Magnetization steps of spins 1/2 on a polyhedron of 4 triangles, 3 quadrilaterals and 3 hexagons

All 13 sites have spin s = 1/2. H = Σ J Sᵢ·Sⱼ over 21 bonds:
J = 1 on the path 1–2–…–13, 1–8, 1–10, 2–7, 3–13, 4–12, 4–13, 5–12, 6–9, 11–13
Bound the lowest energy E(S) of each total spin. With M the total Sᶻ, which M are provably the ground state's in H − hM?

Bounds on E(S) are rounded outwards (lower ones down, upper ones up), and the largest ε is rounded up. Gaps, steps and percentages come from the printed numbers.

The polarized state has E(13/2) = 21×0.25 = 5.25. A magnon Σ uᵢS⁻ᵢ lowers this by ε if εuᵢ = Σⱼ J sⱼ(uᵢ − uⱼ). Here Σⱼ J sⱼ is 1.5 on {1,2,3,5…11} and 2 on {4,12,13}, which leads to ε(ε⁴ − 7ε³ + (33/2)ε² − (29/2)ε + 13/4)(ε⁴ − 7ε³ + (69/4)ε² − (35/2)ε + 97/16)² = 0. The largest ε is the top root of ε⁴ − 7ε³ + (33/2)ε² − (29/2)ε + 13/4, just under 2.9135. Magnons are bosons whose hard cores and SᶻSᶻ repulsion (J > 0) only raise the energy, so E(13/2 − k) ≥ 5.25 − 2.9135k, and ε is the saturation field.

For S = 5/2, split H − 1.7M into solvable pieces, whose minima add up to a lower bound. S(A) sums the spins on the sites A, and a ⊗ b → c gives the sizes of two spins and of their sum. M′ is a piece's own M:
  0.15 S₁·S₂ − 0.15M′ is least at 1/2 ⊗ 1/2 → 0: 0.15×(−0.75) − 0.15×0 = −0.1125; likewise S₁·S₁₀, S₂·S₇, S₆·S₇, S₆·S₉ and S₉·S₁₀
  0.55 S₂·S₃ − 0.55M′ is least at 1/2 ⊗ 1/2 → 0: 0.55×(−0.75) − 0.55×0 = −0.4125; likewise S₅·S₆ and S₁₀·S₁₁
  0.1 S₂·S(1,3) − 0.15M′ is least at 1/2 ⊗ 1 → 1/2: 0.1×(−1) − 0.15×(1/2) = −0.175; likewise S₂·S(3,7), S₆·S(5,7), S₆·S(5,9), S₁₀·S(1,11) and S₁₀·S(9,11)
  0.25 S₂·S(1,3,7) is least at 1/2 ⊗ 3/2 → 1: 0.25×(−1.25) = −0.3125; likewise S₆·S(5,7,9) and S₁₀·S(1,9,11)
  0.5 S(3,4,13)² − 0.85M′ is least at spin 1/2: 0.5×0.75 − 0.85×(1/2) = −0.05; likewise S(4,5,12)² and S(11,12,13)²
  0.5 S(1,7)·S(2,8) − 0.55M′ is least at 1 ⊗ 1 → 1: 0.5×(−1) − 0.55×1 = −1.05; likewise S(1,9)·S(8,10) and S(6,8)·S(7,9)
Bonds in several pieces get their full J: 0.5 + 0.25 + 0.15 + 0.1 = 1 on 1–2; 2×0.5 = 1 on 1–8; 0.55 + 0.25 + 2×0.1 = 1 on 2–3 (and bonds equivalent by symmetry). The pieces' fields total 2×0.55 + 4×0.15 = 1.7 on 1, 2, 6, 7, 9, 10; 0.85 + 0.55 + 2×0.15 = 1.7 on 3, 5, 11; 2×0.85 = 1.7 on 4, 12, 13; 3×0.55 = 1.65 on 8. The field missing on single spins costs at most 0.05×(1/2) = 0.025. Subtract the squares' s(s+1) terms, 3.375. The sum is −6×0.1125 − 3×0.4125 − 6×0.175 − 3×0.3125 − 3×0.05 − 3×1.05 − 0.025 − 3.375 = −10.6, so at M = S, E(S) ≥ −10.6 + 1.7S.

A moment bound minimizes ⟨H⟩ requiring only ⟨O†O⟩ ≥ 0 for spin polynomials O of a given degree (at degree 3, scalars and vectors on connected sites), and that S² acts as S(S+1) in the moments used. From degree 2 it also uses two facts about a sector's lowest state: ⟨[H, Sᵢ·Sⱼ×Sₖ]⟩ = 0, and ⟨[O, [H, O]]⟩ ≥ 0 for O = Σ c Sᵢ·Sⱼ. At S = 5/2 the sizes are 20 (<0.1 s), 414 (0.5 s) and 1424 (3 s) moments. Certified bounds on E(S), with the pieces retuned for each S:
S | multiplets | magnons ≥ | pieces ≥ | degree 1 ≥ | degree 2 ≥ | degree 3 ≥ | trial ≤
11/2 | 12 | 2.336 | 2.250 | −4.221 | 2.290 | 2.336 | 2.337
9/2 | 65 | −0.577 | −0.750 | −6.626 | −0.522 | −0.383 | −0.323
7/2 | 208 | −3.491 | −3.750 | −8.591 | −2.905 | −2.754 | −2.601
5/2 | 429 | −6.404 | −6.334 | −10.119 | −4.761 | −4.626 | −4.449
3/2 | 572 | −9.318 | −7.250 | −11.209 | −6.045 | −5.919 | −5.750
1/2 | 429 | −12.231 | −7.250 | −11.863 | −6.689 | −6.553 | −6.483

Relative to the spectrum's width, about 5.25 + 6.483 = 11.733, the worst gaps to the trial energies are 49% for magnons (at S = 1/2), 16% for pieces (at S = 5/2), 56% for degree 1 (at S = 11/2), 2.7% for degree 2 (at S = 5/2) and 1.5% for degree 3 (at S = 5/2).

M = S is lowest wherever its trial energy − hS is below the lower bound − hS′ of every other spin S′. That proves these steps below saturation:
  M = 1/2 between h = 0 and −5.919 + 6.483 = 0.564
  M = 3/2 between h = −5.75 + 6.553 = 0.803 and −4.626 + 5.75 = 1.124
  M = 5/2 between h = −4.449 + 5.919 = 1.47 and −2.754 + 4.449 = 1.695
  M = 7/2 between h = −2.601 + 4.626 = 2.025 and −0.383 + 2.601 = 2.218
  M = 9/2 between h = −0.323 + 2.754 = 2.431 and 2.336 + 0.323 = 2.659
  M = 11/2 between h = 2.337 + 0.383 = 2.72 and 5.25 − 2.337 = 2.913
The widest of these, at 1/13 of the full M, spans 19% of the saturation field.